Barta bounds for the 2pπ level of FBe¹²⁺ at R = 1

An electron in ℝ³ has H = −½Δ − 9/r_A − 4/r_B in atomic units, with A and B fixed 1 apart. With ξ = r_A+r_B and η = r_B−r_A, 2pπ is ρe^(iφ)f(ξ)g(η), in cylindrical ρ and φ, where f has no node and g has no node. We enclose its energy E without any integral.

Bounds are rounded outwards (lower ones down, upper ones up). Gaps come from the printed bounds.

The atomic ψ = ρe^(iφ)exp(−(9/2)r_A) has Hψ/ψ = −81/8 − 4/r_B, which has no floor. With both cusps, ρe^(iφ)exp(−(9/2)r_A − 2r_B) has Hψ/ψ = −97/8 − 9cos θ, where AB subtends θ at the electron, so −169/8 ≤ E ≤ −25/8.

For E = −2p², 2r_Ar_B(H−E) acts on fg as the sum of
X = −(ξ²−1)∂² − 4ξ∂ + p²(ξ²−1) − 13ξ and Y = −(1−η²)∂² + 4η∂ + p²(1−η²) − 5η.
X's lowest eigenvalue α and Y's lowest β grow with p and cancel at 2pπ, so α + β ≥ 0 at some p proves E ≥ −2p². By Barta's inequality they lie within the ranges of Xf/f and Yg/g for positive trial functions.

From below, take p = 2.66, t = (ξ−1)/(ξ+1) in [0,1), and f = (ξ+1)^(0.45) e^(−2.66ξ)h(t). Then Xf/f has the term (5.32×2.45 − 13)ξ ≥ 0.034, and the rest is −3.294 − 0.6525t − [t(1−t)²h″ + (2 − 11.74t − 0.9t²)h′]/h. Put h = exp(∫v dt) with v = 0.05. That makes the rest
−3.394 − 0.068t + 0.05t² − 0.0025t³,
whose turning and end values are −3.3940 at t = 0, −3.4180 at 0.72 and −3.4145 at 1. Adding the ξ term's 0.034, α ≥ −3.384.
Put g = exp(∫v dη) with v = 1.59 + 0.87η − 0.34η². Then Yg/g = 7.0756 − 5η − 7.0756η² − (1−η²)(3.3981 + 2.0866η − 0.3243η² − 0.5916η³ + 0.1156η⁴) + 4η(1.59 + 0.87η − 0.34η²)
= 3.6775 − 0.7266η + 0.1268η² + 1.3182η³ − 0.4399η⁴ − 0.5916η⁵ + 0.1156η⁶,
whose turning and end values are 3.4800 at η = −1, 3.9039 at −0.45, 3.4665 at 0.50, 3.5127 at 0.86 and 3.4800 at 1. So β ≥ 3.466, α + β ≥ 0.082, and E ≥ −2(2.66)² ≥ −14.16. Here and below, coefficients are shown rounded, but each step and value uses the exact ones.

From above, take p = 2.635, and f = (ξ+1)^(0.46) e^(−2.635ξ)h(t). Then Xf/f has the term (5.27×2.46 − 13)ξ ≤ −0.0358, and the rest is −3.3442 − 0.6716t − [t(1−t)²h″ + (2 − 11.62t − 0.92t²)h′]/h. Put h = exp(∫v dt) with v = 0.05. That makes the rest
−3.4442 − 0.0931t + 0.051t² − 0.0025t³,
whose turning and end values are −3.4442 at t = 0, −3.4888 at 0.98 and −3.4888 at 1. Adding the ξ term's −0.0358, α ≤ −3.480.
Put g = exp(∫v dη) with v = 1.7 + 0.62η − 0.21η². Then Yg/g = 6.9432 − 5η − 6.9432η² − (1−η²)(3.51 + 1.688η − 0.3296η² − 0.2604η³ + 0.0441η⁴) + 4η(1.7 + 0.62η − 0.21η²)
= 3.4332 + 0.112η − 0.6236η² + 1.1084η³ − 0.3737η⁴ − 0.2604η⁵ + 0.0441η⁶,
whose turning and end values are 1.5200 at η = −1, 3.4396 at 0.14, 3.4367 at 0.35, 3.4648 at 0.83 and 3.4400 at 1. So β ≤ 3.465, α + β ≤ −0.015, and E ≤ −2(2.635)² ≤ −13.886.

At p = 2.66, α's floor −3.384 becomes −3.92 without the coefficient 0.05. At p = 2.66, β's floor 3.466 becomes −2.88 without the coefficient 1.59, 0.00 without the coefficient 0.87 and 2.12 without the coefficient −0.34. Without (ξ+1)^(0.45), Xf/f would fall like −2.36ξ and give no bound.

Tuning p and the polynomials in the two exponents, of the listed degrees in t and η, gives these bounds on E. It starts from a fit to the finite-difference results below. The slack is how far the floors lie under α and β at the true p.
degrees | lower | upper | gap/(−E) | slack under α, β | time
0, 0 | −36.4 | −9.6 | 192% | 0.6, 8 | 4 ms
0, 1 | −21.2 | −13.5 | 55% | 0.6, 3 | 40 ms
1, 2 | −14.36 | −13.87 | 3.5% | 0.0005, 0.3 | 80 ms
1, 3 | −14.021 | −13.939 | 0.59% | 0.0005, 0.05 | 80 ms
2, 4 | −13.9668 | −13.9611 | 0.041% | 2×10⁻⁵, 0.002 | 80 ms
3, 6 | −13.9649 | −13.9635 | 0.010% | <10⁻⁶, 0.0005 | 0.2 s
4, 8 | −13.964279 | −13.964229 | 0.00036% | <10⁻⁶, 3×10⁻⁵ | 0.2 s

Finite differences, uncertified, give E ≈ −13.9642 and α = −β ≈ −3.464. At degree 3, the best Yg/g touches its floor at −1.00 (weight 0.03), 0.49 (weight 0.76) and 1.00 (weight 0.21), the weights being the Lagrange multipliers of the search for the highest floor. As a distribution these have ⟨η⟩ = 0.55 and ⟨η²⟩ = 0.42, against the true 0.56 and 0.41.